Cluster expansion of a lattice gas on the triangular lattice: how to share the energy among clusters

The infinite triangular lattice consists of the integer points (x, y), with metric R² = x² + xy + y². Each site has an occupation n = 0 or 1, and H = Σ V nᵢnⱼ + Σ W nᵢnⱼnₖ + Σ Y nᵢnⱼnₖnₗ − Σ μ nᵢ, counting each pair once, with couplings labelled by symmetry class. W acts on every image of the equilateral triangle (0,0), (1,0), (0,1) (2 per site). Y acts on every image of the rhombus (0,0), (1,0), (0,1), (1,1) (3 per site).

class | R² | example | pairs per site
1 | 1 | (0,0) to (1,0) | 3

Bound the ground-state energy per site, E₀, for (V₁, W, Y, μ) = (8, −2, −1, 6), (5, 1, −1, 17) and (8, −3, 1, 32).

With spatial averages θ = ⟨n⟩, P = ⟨nᵢnⱼ⟩, T = ⟨nᵢnⱼnₖ⟩ and U = ⟨nᵢnⱼnₖnₗ⟩, the energy per site is E = 3V₁P₁ + 2WT + 3YU − μθ. If a cluster's energy ε averages to E over its symmetry images, then E₀ ≥ min ε. Equal shares divide each coefficient by the number of such terms in the cluster. Optimized shares, from a linear program, move weight between terms that are congruent under the lattice's symmetries. Consistent marginals also allow differences of congruent products that are not in H, which average to zero too. Every bound is checked exactly on all states. The clusters need not be nested, and a site's letter also stands for its value.

sites | cluster | terms in θ, P₁, T, U | states up to symmetry
7 | a (1,0), b (2,0), c (0,1), d (1,1), e (2,1), f (0,2), g (1,2) | 7, 12, 6, 6 | 26
8 | a (1,−1), b (0,0), c (1,0), d (2,0), e (−1,1), f (0,1), g (1,1), k (0,2) | 8, 13, 6, 5 | 84
10 | a (1,−1), b (2,−1), c (0,0), d (1,0), e (2,0), f (0,1), g (1,1), k (2,1), l (0,2), m (1,2) | 10, 19, 10, 11 | 312
12 | a (0,−1), b (1,−1), c (2,−1), d (−1,0), e (0,0), f (1,0), g (2,0), k (−1,1), l (0,1), m (1,1), o (−1,2), p (0,2) | 12, 24, 13, 15 | 752

The 7-site cluster can be checked by hand. The table below lists its states up to symmetry, with their sums of the terms in θ, P₁, T, U, and their energies.
For (8, −2, −1, 6), equal shares for (θ, P₁, T, U) are (−6/7, 2, −2/3, −1/2), which gives ε₁ ≥ −18/7. Adding (4/21)(a + b + c + e + f + g) − (8/7)d, which averages to 0, gives ε₁′ ≥ −2.
For (5, 1, −1, 17), equal shares are (−17/7, 5/4, 1/3, −1/2), which gives ε₂ ≥ −51/7. Adding (20/63)(a + b + c + e + f + g) − (40/21)d − (7/36)(ab + ac + be + cf + eg + fg) + (7/36)(ad + bd + cd + de + df + dg), which averages to 0, gives ε₂′ ≥ −19/3.
For (8, −3, 1, 32), equal shares are (−32/7, 2, −1, 1/2), which gives ε₃ ≥ −108/7. Adding (1/14)(a + b + c + e + f + g) − (3/7)d + (1/4)(ab + ac + be + cf + eg + fg) − (1/4)(ad + bd + cd + de + df + dg), which averages to 0, gives ε₃′ ≥ −27/2.

abcdefg | sums of its terms | 42ε₁ | 6ε₁′ | 84ε₂ | 18ε₂′ | 14ε₃ | 4ε₃′
0000000 | 0, 0, 0, 0 | 0 | 0 | 0 | 0 | 0 | 0
0000001 | 1, 0, 0, 0 | −36 | −4 | −204 | −38 | −64 | −18
0000011 | 2, 1, 0, 0 | 12 | 4 | −303 | −57 | −100 | −27
0000110 | 2, 0, 0, 0 | −72 | −8 | −408 | −76 | −128 | −36
0000111 | 3, 2, 0, 0 | 60 | 12 | −402 | −76 | −136 | −36
0001000 | 1, 0, 0, 0 | −36 | −12 | −204 | −78 | −64 | −20
0001001 | 2, 1, 0, 0 | 12 | −4 | −303 | −90 | −100 | −31
0001011 | 3, 3, 1, 0 | 116 | 12 | −269 | −77 | −122 | −37
0001110 | 3, 2, 0, 0 | 60 | 4 | −402 | −102 | −136 | −42
0001111 | 4, 5, 2, 1 | 199 | 25 | −277 | −73 | −137 | −41
0010100 | 2, 0, 0, 0 | −72 | −8 | −408 | −76 | −128 | −36
0010101 | 3, 1, 0, 0 | −24 | 0 | −507 | −95 | −164 | −45
0010111 | 4, 3, 0, 0 | 108 | 20 | −501 | −95 | −172 | −45
0011100 | 3, 2, 0, 0 | 60 | 4 | −402 | −102 | −136 | −42
0011101 | 4, 4, 1, 0 | 164 | 20 | −368 | −89 | −158 | −48
0011111 | 5, 7, 3, 2 | 282 | 38 | −285 | −69 | −152 | −45
0110001 | 3, 0, 0, 0 | −108 | −12 | −612 | −114 | −192 | −54
0110011 | 4, 2, 0, 0 | 24 | 8 | −606 | −114 | −200 | −54
0110110 | 4, 2, 0, 0 | 24 | 8 | −606 | −114 | −200 | −54
0110111 | 5, 4, 0, 0 | 156 | 28 | −600 | −114 | −208 | −54
0111001 | 4, 3, 0, 0 | 108 | 12 | −501 | −114 | −172 | −53
0111011 | 5, 6, 2, 1 | 247 | 33 | −376 | −85 | −173 | −52
0111110 | 5, 6, 2, 0 | 268 | 36 | −334 | −76 | −180 | −54
0111111 | 6, 9, 4, 3 | 365 | 51 | −293 | −65 | −167 | −49
1110111 | 6, 6, 0, 0 | 288 | 48 | −594 | −114 | −216 | −54
1111111 | 7, 12, 6, 6 | 462 | 66 | −252 | −54 | −154 | −44

For (8, −2, −1, 6), take particles only where x − y ≡ 0 mod 3 (3-site √3×√3 cell). Its moments (θ, P₁, T, U) are (1/3, 0, 0, 0), so E₀ ≤ −2. The table gives a lowest state of each cluster under equal shares, and its lower bounds. Gaps, in brackets, are relative to the ordering energy (a uniformly random configuration’s energy minus this one’s), 37/16 + 2 = 69/16. Consistent marginals gain nothing over optimized shares on these clusters. An entry “same” repeats the bound to its left.

sites | lowest state | equal | optimized
7 | 0110001 | −18/7 (13%) | −2
8 | 10011001 | −3 (23%) | −2
10 | 0110000110 | −12/5 (9.3%) | −2
12 | 001010000110 | −2 | same

So E₀ = −2. On 7 sites equal shares pick 0110001, which, averaged over the cluster's symmetries, gives ⟨d⟩ = 0 but ⟨a⟩ = 1/2, although these are congruent.

For (5, 1, −1, 17), take vacancies only where x − y ≡ 0 mod 3 (3-site √3×√3 cell). Its moments are (2/3, 1/3, 0, 0), so E₀ ≤ −19/3. Gaps, in brackets, are relative to the ordering energy, −75/16 + 19/3 = 79/48. Consistent marginals gain nothing over optimized shares on these clusters.

sites | lowest state | equal | optimized
7 | 0110001 | −51/7 (58%) | −19/3
8 | 10011001 | −17/2 (132%) | −19/3
10 | 1110110111 | −692/95 (58%) | −19/3
12 | 111100110111 | −57/8 (48%) | −19/3

So E₀ = −19/3.

For (8, −3, 1, 32), take vacancies only at (0,0), with periods (2,0), (0,2) (4-site 2×2 cell). Its moments are (3/4, 1/2, 1/4, 0), so E₀ ≤ −27/2. Gaps, in brackets, are relative to the ordering energy, −169/16 + 27/2 = 47/16. Consistent marginals gain nothing over optimized shares on these clusters.

sites | lowest state | equal | optimized
7 | 1110111 | −108/7 (66%) | −27/2
8 | 11011011 | −216/13 (106%) | −27/2
10 | 1110110111 | −1472/95 (68%) | −27/2
12 | 111100110111 | −15 (51%) | −27/2

So E₀ = −27/2. On 7 sites equal shares pick 1110111, which gives ⟨ad⟩ = 0 but ⟨ab⟩ = 1.

The linear programs for the two largest clusters took 0.2 s on 10 sites and 0.6 s on 12 sites.